Freezing one spin at a time: a lower bound for an acyclic C₁₄H₁₆ dianion in the Hubbard model

The neutral parent is C₁₄H₁₆, with the SMILES C=CC=CC(=CC=C)C(C=C)=CC=C. Its 14 carbons, numbered in that order, have one π orbital each, and the 13 bonds are 1–2–…–8, 9–10–11, 12–13–14, 5–9 and 9–12. The Hamiltonian is H = −t Σ hᵢⱼ + U Σ nᵢ↑nᵢ↓, where hᵢⱼ = Σσ (c†ᵢσ cⱼσ + h.c.) hops along a bond. Here t = 1 and U = 1, so energies are in units of t.

We bound E₀, the lowest energy of this finite lattice model with 16 π electrons, from below using only 14×14 matrices.

Bounds are rounded outwards (lower ones down, upper ones up), unless marked “about”. Gaps and percentages come from the printed numbers.

The Hückel levels are ±2.208, ±1.691, ±1.521, ±1.271, ±1, ±0.510 and ±0.272, so 16 free electrons close a shell below a gap of 0.238. Minimizing the one-body part and the interaction separately gives about −14.40. From above, the best determinant found gives −11.789 and a matrix-product state of bond dimension 200 gives E₀ ≤ −12.045, a correlation energy of 0.256.

Every multiplet has a state with eight electrons of each spin. Write H = H↑ + H↓, where H↑ has the up spins' one-body terms and half of the interaction. The down electrons don't move in H↑ (a Falicov–Kimball model), so its minimum is found by freezing them on eight atoms, raising those by 0.5, and filling the lowest eight levels. H↓ has the same minimum. There are 3,003 patterns, and all were bounded in interval arithmetic in 0.3 s. These are the lowest eight and the highest two. A bond is cut if just one of its ends holds a frozen electron.

frozen on | equivalent patterns | bonds cut | moving electrons there | energy ≥
{2, 4, 5, 7, 9, 10, 11, 13} | 1 | 9 | 3.67 | −6.2402
{2, 3, 4, 5, 7, 9, 10, 13} | 1 | 8 | 3.70 | −6.2222
{2, 3, 4, 7, 9, 10, 11, 13} | 1 | 8 | 3.72 | −6.2192
{1, 2, 3, 4, 5, 7, 10, 13} | 1 | 8 | 3.70 | −6.2164
{2, 4, 7, 9, 10, 11, 12, 13} | 1 | 8 | 3.72 | −6.2135
{1, 2, 4, 5, 7, 9, 10, 13} | 1 | 9 | 3.75 | −6.2080
{1, 2, 4, 7, 9, 10, 11, 13} | 1 | 9 | 3.76 | −6.2080
{2, 3, 4, 5, 7, 9, 11, 13} | 1 | 9 | 3.72 | −6.2079
{1, 5, 6, 8, 9, 12, 13, 14} | 1 | 5 | 4.39 | −5.8914
{1, 5, 6, 7, 8, 9, 12, 14} | 1 | 5 | 4.39 | −5.8907

With {2, 4, 5, 7, 9, 10, 11, 13} frozen, the filled levels are −1.850, −1.434, −1.298, −0.938, −0.649, −0.291, −0.178 and 0.397, and the next is 0.828. Before rounding, the filled levels add up to the table's first energy, so E₀ ≥ 2×(−6.2402) = −12.4804. That closes 82% of the distance from −14.40 to the upper bound and leaves 170% of the correlation energy.

Nothing yet makes the frozen and the moving electrons share one density, as the two spins do at Sᶻ = 0 in any multiplet. Adding Σ wᵢ(nᵢ↑ − nᵢ↓) to H↑ and subtracting it from H↓ leaves H unchanged, and keeps the halves mirror images. A moving electron now pays wᵢ and a frozen one −wᵢ. The table gives densities per spin and atom for the pattern above, each rounded on its own, and tuned values of w, with w₁ = 0.

atom | frozen | moving | trial state | w
1 | 0 | 0.72 | 0.57 | 0
2 | 1 | 0.41 | 0.52 | −0.05
3 | 0 | 0.67 | 0.57 | −0.01
4 | 1 | 0.45 | 0.54 | −0.04
5 | 1 | 0.53 | 0.56 | −0.05
6 | 0 | 0.74 | 0.66 | 0.01
7 | 1 | 0.43 | 0.54 | −0.05
8 | 0 | 0.78 | 0.66 | 0.03
9 | 1 | 0.46 | 0.55 | −0.03
10 | 1 | 0.50 | 0.52 | −0.05
11 | 1 | 0.47 | 0.55 | −0.03
12 | 0 | 0.69 | 0.61 | 0.01
13 | 1 | 0.41 | 0.53 | −0.05
14 | 0 | 0.73 | 0.61 | 0.03

lowest patterns now | bonds cut | filled levels' sum ≥ | Σw over the pattern | energy ≥
{2, 4, 7, 9, 10, 11, 12, 14} | 9 | −6.3029 | −0.21 | −6.0929
{2, 5, 7, 8, 9, 11, 12, 14} | 9 | −6.2301 | −0.14 | −6.0901
{2, 4, 6, 7, 9, 11, 12, 14} | 11 | −6.2399 | −0.15 | −6.0899
{1, 3, 4, 5, 6, 8, 10, 12} | 9 | −6.1897 | −0.1 | −6.0897
{2, 4, 7, 9, 11, 12, 13, 14} | 9 | −6.2995 | −0.21 | −6.0895
{2, 4, 7, 8, 9, 11, 12, 14} | 10 | −6.2193 | −0.13 | −6.0893

So E₀ ≥ 2×(−6.0929) = −12.1858, and the gap shrinks by 68%, to 55% of the correlation energy. For other U and electron numbers N the same steps give:

U | N | a lowest pattern at w = 0 | bonds cut | E₀ ≥ | with tuned w | E₀ ≤ (determinant)
−4 | 16 | {1, 3, 5, 6, 8, 10, 12, 14} | 12 | −40.446 | −40.159 | −37.738
0.5 | 16 | {2, 4, 5, 7, 9, 10, 11, 13} | 9 | −14.376 | −14.208 | −14.093
2 | 16 | {2, 4, 5, 7, 9, 10, 11, 13} | 9 | −9.020 | −8.542 | −7.296
4 | 16 | {2, 4, 5, 7, 9, 10, 11, 13} | 9 | −3.011 | −2.358 | 0.287
8 | 16 | {2, 3, 4, 5, 7, 9, 10, 13} | 8 | 6.919 | 7.590 | 10.827
16 | 16 | {2, 3, 4, 5, 7, 9, 10, 12} | 6 | 24.052 | 24.726 | 27.770
1 | 14 | {2, 4, 6, 8, 9, 11, 13} | 13 | −13.974 | −13.974 | −13.446
1 | 18 | {2, 3, 4, 5, 6, 7, 9, 10, 13} | 6 | −10.220 | −9.813 | −9.527